A Jastrow factor for the transverse-field Ising model on a tree of seven sites

Each site has a spin ½ with Pauli matrices X, Y, Z, and a string is a product of these. Enclose the lowest eigenvalue E₀ of
  (a) H = −2Z₁Z₂ − 2Z₂Z₃ − 2Z₃Z₄ − 2Z₃Z₅ − 2Z₅Z₆ − 2Z₆Z₇ − X₁ − X₂ − X₃ − X₄ − X₅ − X₆ − X₇
  (b) H = 2Z₁Z₂ + 2Z₂Z₃ + 2Z₃Z₄ + 2Z₃Z₅ + 2Z₅Z₆ + 2Z₆Z₇ − 5X₁ − 5X₂ − 5X₃ − 5X₄ − 5X₅ − 5X₆ − 5X₇

Bounds are rounded outwards (lower ones down, upper ones up). Percentages come from the rounded numbers as printed.

(a) Call a bond broken if its ZZ term is positive, and let ψ be the product of a factor x for each broken bond. No off-diagonal element of H is positive, so the least value of Hψ/ψ is a lower bound (Barta). Flipping a spin multiplies ψ by x for each of its bonds that breaks, and by 1/x for each that heals. Divide the size of each ZZ coupling into shares for its first and second site. Then Hψ/ψ is a sum over sites of a field term, the coefficient of X times those factors, and a bond term, the shares of the broken bonds minus those of the others. Each site can be minimized separately. Take
bond | x | shares of its two sites
1–2 | 2/5 | 5/4, 3/4
2–3 | 3/4 | 3/4, 5/4
3–4 | 1/3 | 3/4, 5/4
3–5 | 3/5 | 5/4, 3/4
5–6 | 3/5 | 1/2, 3/2
6–7 | 1/3 | 3/4, 5/4
Each line names a site's bonds, and gives its field term plus its bond term for every pattern, in binary order with 1 for broken (00, 01, 10, 11 for two bonds):
  site 1 (1–2), x = (2/5), shares (5/4): −2/5 − 5/4, −5/2 + 5/4; least −33/20
  site 2 (1–2, 2–3), x = (2/5, 3/4), shares (3/4, 3/4): −3/10 − 3/2, −8/15, −15/8, −10/3 + 3/2; least −15/8
  site 3 (2–3, 3–4, 3–5), x = (3/4, 1/3, 3/5), shares (5/4, 3/4, 5/4): −3/20 − 13/4, −5/12 − 3/4, −27/20 − 7/4, −15/4 + 3/4, −4/15 − 3/4, −20/27 + 7/4, −12/5 + 3/4, −20/3 + 13/4; least −41/12
  sites 4 (3–4) and 7 (6–7), x = (1/3), shares (5/4): −1/3 − 5/4, −3 + 5/4; least −7/4
  site 5 (3–5, 5–6), x = (3/5, 3/5), shares (3/4, 1/2): −9/25 − 5/4, −1 − 1/4, −1 + 1/4, −25/9 + 5/4; least −161/100
  site 6 (5–6, 6–7), x = (3/5, 1/3), shares (3/2, 3/4): −1/5 − 9/4, −9/5 − 3/4, −5/9 + 3/4, −5 + 9/4; least −11/4
So E₀ ≥ −33/20 − 15/8 − 41/12 − 7/4 − 161/100 − 11/4 − 7/4 = −8881/600 ≥ −14.8017.

For an upper bound, take these blocks side by side (unnormalized, with Z = 1 on ↑):
  |↑⟩ + 4|↓⟩ on site 1, with ⟨X₁⟩ = 8/17, ⟨Z₁⟩ = −15/17
  |↑↓⟩ + |↓↑⟩ + 7|↓↓⟩ on sites 2 and 3, with ⟨X₂⟩ = ⟨X₃⟩ = 14/51, ⟨Z₂⟩ = ⟨Z₃⟩ = −49/51, ⟨Z₂Z₃⟩ = 47/51
  |↑⟩ + 4|↓⟩ on site 4, with ⟨X₄⟩ = 8/17, ⟨Z₄⟩ = −15/17
  |↑↓⟩ + |↓↑⟩ + 7|↓↓⟩ on sites 5 and 6, with ⟨X₅⟩ = ⟨X₆⟩ = 14/51, ⟨Z₅⟩ = ⟨Z₆⟩ = −49/51, ⟨Z₅Z₆⟩ = 47/51
  |↑⟩ + 4|↓⟩ on site 7, with ⟨X₇⟩ = 8/17, ⟨Z₇⟩ = −15/17
A term's mean is the product of its parts' means in the blocks. This gives ⟨H⟩ = −2·(−15/17)·(−49/51) − 2·(47/51) − 2·(−49/51)·(−15/17) − 2·(−49/51)·(−49/51) − 2·(47/51) − 2·(−49/51)·(−15/17) − 8/17 − 14/51 − 14/51 − 8/17 − 14/51 − 14/51 − 8/17 ≤ −13.1287.

Hence −14.8017 ≤ E₀ ≤ −13.1287, a gap of 13% of the trial energy's depth below the spectrum's mean (at 0). Numerically (uncertified) E₀ ≈ −13.2261, so the lower bound has 94% of the slack.

(b) Take
bond | x | shares of its two sites
1–2 | 4/5 | 1, 1
2–3 | 6/7 | 1, 1
3–4 | 4/5 | 3/4, 5/4
3–5 | 6/7 | 1, 1
5–6 | 4/5 | 3/4, 5/4
6–7 | 4/5 | 1, 1
The site terms are
  sites 1 (1–2) and 7 (6–7), x = (4/5), shares (1): −4 − 1, −25/4 + 1; least −21/4
  site 2 (1–2, 2–3), x = (4/5, 6/7), shares (1, 1): −24/7 − 2, −14/3, −75/14, −175/24 + 2; least −38/7
  site 3 (2–3, 3–4, 3–5), x = (6/7, 4/5, 6/7), shares (1, 3/4, 1): −144/49 − 11/4, −4 − 3/4, −225/49 − 5/4, −25/4 + 3/4, −4 − 3/4, −49/9 + 5/4, −25/4 + 3/4, −1225/144 + 11/4; least −1145/196
  site 4 (3–4), x = (4/5), shares (5/4): −4 − 5/4, −25/4 + 5/4; least −21/4
  site 5 (3–5, 5–6), x = (6/7, 4/5), shares (1, 3/4): −24/7 − 7/4, −75/14 − 1/4, −14/3 + 1/4, −175/24 + 7/4; least −157/28
  site 6 (5–6, 6–7), x = (4/5, 4/5), shares (5/4, 1): −16/5 − 9/4, −5 − 1/4, −5 + 1/4, −125/16 + 9/4; least −89/16
So E₀ ≥ −21/4 − 38/7 − 1145/196 − 21/4 − 157/28 − 89/16 − 21/4 ≥ −38.1901.

For an upper bound, take these blocks side by side:
  4|↑↑⟩ + 5|↑↓⟩ + 5|↓↑⟩ + 4|↓↓⟩ on sites 1 and 2, with ⟨X₁⟩ = ⟨X₂⟩ = 40/41, ⟨Z₂⟩ = 0, ⟨Z₁Z₂⟩ = −9/41
  4|↑↑⟩ + 5|↑↓⟩ + 5|↓↑⟩ + 4|↓↓⟩ on sites 3 and 4, with ⟨X₃⟩ = ⟨X₄⟩ = 40/41, ⟨Z₃⟩ = 0, ⟨Z₃Z₄⟩ = −9/41
  4|↑↑↑⟩ + 5|↑↑↓⟩ + 6|↑↓↑⟩ + 5|↑↓↓⟩ + 5|↓↑↑⟩ + 6|↓↑↓⟩ + 5|↓↓↑⟩ + 4|↓↓↓⟩ on sites 5, 6 and 7, with ⟨X₅⟩ = ⟨X₇⟩ = 50/51, ⟨Z₅⟩ = 0, ⟨X₆⟩ = 49/51, ⟨Z₅Z₆⟩ = ⟨Z₆Z₇⟩ = −10/51
This gives ⟨H⟩ = 2·(−9/41) + 2·(−9/41) + 2·(−10/51) + 2·(−10/51) − 5·(40/41) − 5·(40/41) − 5·(40/41) − 5·(40/41) − 5·(50/51) − 5·(49/51) − 5·(50/51) ≤ −35.7824.

Hence −38.1901 ≤ E₀ ≤ −35.7824, a gap of 6.7% of the trial energy's depth below the spectrum's mean (at 0). Numerically E₀ ≈ −36.2123, so the lower bound has 82% of the slack.